Bounds on ground-state correlations in the spinless t–V model on a two-dimensional net with four-rings, 8-rings and four sites per cell at n = 1/4

Spinless fermions move on an infinite two-dimensional lattice with sites A, B, C and D in each cell. Each cell's bonds, with the far end's cell offset in brackets, are of four types:
  α: A–B, A–B(0,1)
  β: B–C
  γ: B–D, B–D(0,1)
  δ: C–D(1,0)
Coordination numbers are 2 for A and C, 5 for B, and 3 for D.

  H = Σ_bonds [−t T_ij + V n_i n_j],

with T_ij = c†_i c_j + h.c. and n_i = c†_i c_i. Here t = 1 and V = 3. There are n = 1/4 fermions per site, or 1 per cell, and e is the ground-state energy per site. What can be proved about ⟨n(C00) n(D10)⟩ and ⟨T(B00,D00)⟩ and about other local means, in any ground state averaged over the translations and point symmetries of H? Sites are named by position, so B10 is site B of cell (1,0).

Bounds and proved ranges are rounded outwards (lower ends down, upper ends up). Percentages and ratios come from the printed numbers.

The state's expectation values (moments) have the given density, and obey four more kinds of constraint. Minimizing and maximizing a mean over all symmetric moments that do so is a semidefinite program, whose dual certifies the range.

Positivity: ⟨O†O⟩ ≥ 0 for every O on one bond, and for all linear combinations of the following. Operators are taken from windows: those of radius 0 to 2, counted in bonds, around the sites A00 B00 B01 D01 hold 4, 11 and 18 sites. The largest supplies c_i. That of radius 1 supplies n_i; c†_i c_j; c_i c_j; ñ_i c_j. Here a pair i, j is a bond; ñ_i = n_i − ½. Adjoints are included. Positivity is also imposed for all O on the sites C01 A10 B10 C10 B11 D11. These involve 689 moments and give e ≥ −0.5036.

Energy: a ground state lies below every trial state. Uncorrelated sites, filled at random, have energy 0.28125. A Hartree–Fock state with about equal densities on equivalent sites gives e ≤ −0.4323. Separate strips holding 11/12 of the bonds, in matrix-product states of bond dimension 120, give e ≤ −0.4396. So the moments' energy is held below −0.4396.

Stationarity: ⟨[H, O]⟩ = 0 for every number-conserving O. A search among O of low degree gave twelve independent equations with no new moments, raising the bound to −0.5033. Of four simple examples, the three most violated without stationarity follow.
O = c†_i c_j − h.c., with i = C00, j = B00, gives after merging equivalent terms
  −2⟨n(B00)⟩ + 2⟨n(C00)⟩ + 2⟨T(A00,C00)⟩ + 2⟨T(C00,D00)⟩ − ⟨T(B00,D10)⟩ − 6⟨n(A00) T(B00,C00)⟩ − 6⟨n(D00) T(B00,C00)⟩ + 3⟨n(D10) T(B00,C00)⟩ = 0.
Without stationarity, the moments found at the lowest and highest ⟨n(C00) n(D10)⟩ make it −0.14 and 0.89.
O = c†_i c_j − h.c., with i = D11, j = B11, gives after merging equivalent terms
  −2⟨n(B11)⟩ + 2⟨n(D11)⟩ + ⟨T(A11,D11)⟩ + ⟨T(C11,D11)⟩ + ⟨T(D11,D12)⟩ − ⟨T(C01,B11)⟩ + ⟨T(A10,D11)⟩ − ⟨T(B10,B11)⟩ − 3⟨n(A11) T(B11,D11)⟩ − 3⟨n(C11) T(B11,D11)⟩ − 3⟨n(D11) T(B11,D12)⟩ + 3⟨n(C01) T(B11,D11)⟩ − 3⟨n(A10) T(B11,D11)⟩ + 3⟨n(B10) T(B11,D11)⟩ = 0.
Without stationarity, the moments found at the lowest and highest ⟨n(C00) n(D10)⟩ make it −0.28 and 0.52.
O = c†_i c_j − h.c., with i = B01, j = A01, gives after merging equivalent terms
  −2⟨n(A01)⟩ + 2⟨n(B01)⟩ − ⟨T(A01,C01)⟩ − ⟨T(A01,D01)⟩ − ⟨T(A01,D02)⟩ + ⟨T(B01,B02)⟩ − ⟨T(A00,A01)⟩ + 3⟨n(C01) T(A01,B01)⟩ + 3⟨n(D01) T(A01,B01)⟩ − 3⟨n(B01) T(A01,B02)⟩ + 3⟨n(D02) T(A01,B01)⟩ + 3⟨n(A00) T(A01,B01)⟩ = 0.
Without stationarity, the moments found at the lowest and highest ⟨n(C00) n(D10)⟩ make it 0.12 and 0.01.

Stability: the state is a ground state of H − μN for some chemical potential μ, so ⟨O†[H − μN, O]⟩ ≥ 0. This is imposed for linear combinations of one-site operators from the window of radius 1. Since μ is unknown, they have to conserve N. For Hermitian O it is the sum rule ⟨[O, [H, O]]⟩ ≥ 0:
  O = n(C00) gives ⟨T(B00,C00)⟩ + ⟨T(C00,D10)⟩ ≥ 0.

The table has the proved ranges as constraints are added, and then as some are weakened again.
constraints | ⟨n(C00) n(D10)⟩ | ⟨T(B00,D00)⟩ | seconds
single bonds and energy | 0.000 to 0.279 | −0.264 to 1.000 | <0.1
positivity and energy | 0.000 to 0.082 | 0.061 to 0.527 | 2
+ stationarity | 0.000 to 0.068 | 0.133 to 0.463 | 2
+ stability | 0.000 to 0.068 | 0.133 to 0.463 | 2
all four, with the mean-field ceiling −0.4323 | 0.000 to 0.074 | 0.120 to 0.469 | 2
no energy ceiling | 0.000 to 0.461 | −0.093 to 0.512 | 2
no energy ceiling and no stability | 0.000 to 0.463 | −0.535 to 0.512 | 2
For ⟨n(C00) n(D10)⟩, stationarity narrows the range by 17%. With no ceiling it is 6.8 times as wide. For ⟨T(B00,D00)⟩, stationarity narrows the range by 29%. With no ceiling it is 1.8 times as wide, and there stability cuts 42% of the range.

With all constraints, the proved ranges are these, beside uncertified values.
mean | bonds apart | proved range | best trial state | mean field
⟨n(C00)⟩ | 0 | 0.079 to 0.507 | 0.274 | 0.347
⟨n(B00)⟩ | 0 | 0.159 to 0.567 | 0.481 | 0.445
⟨n(D00)⟩ | 0 | 0.054 to 0.455 | 0.106 | 0.095
⟨n(A00)⟩ | 0 | 0.034 to 0.374 | 0.138 | 0.113
⟨T(B00,D00)⟩ | 1 | 0.133 to 0.463 | 0.289 | 0.256
⟨T(B00,C00)⟩ | 1 | 0.038 to 0.843 | 0.648 | 0.748
⟨T(C00,D10)⟩ | 1 | −0.037 to 0.754 | 0.114 | 0.220
⟨T(A00,B00)⟩ | 1 | 0.116 to 0.474 | 0.353 | 0.327
⟨T(A00,A01)⟩ | 2 | −0.378 to 0.488 | 0.089 | 0.094
⟨n(C00) n(D10)⟩ | 1 | 0.000 to 0.068 | 0.015 | 0.021
⟨n(A00) n(B00)⟩ | 1 | 0.000 to 0.055 | 0.018 | 0.024
⟨n(B00) n(D00)⟩ | 1 | 0.000 to 0.064 | 0.018 | 0.026
⟨n(B00) n(C00)⟩ | 1 | 0.000 to 0.079 | 0.008 | 0.015
⟨n(B00) n(B01)⟩ | 2 | 0.000 to 0.390 | 0.250 | 0.197
⟨n(A00) n(D00)⟩ | 2 | 0.000 to 0.216 | 0.016 | 0.009
⟨n(A00) n(D01)⟩ | 2 | 0.000 to 0.181 | 0.004 | 0.003

The ranges exclude none of the mean-field values. The energy itself is known to 8.8% of the 0.7209 gained over the uncorrelated sites: −0.5033 ≤ e ≤ −0.4396.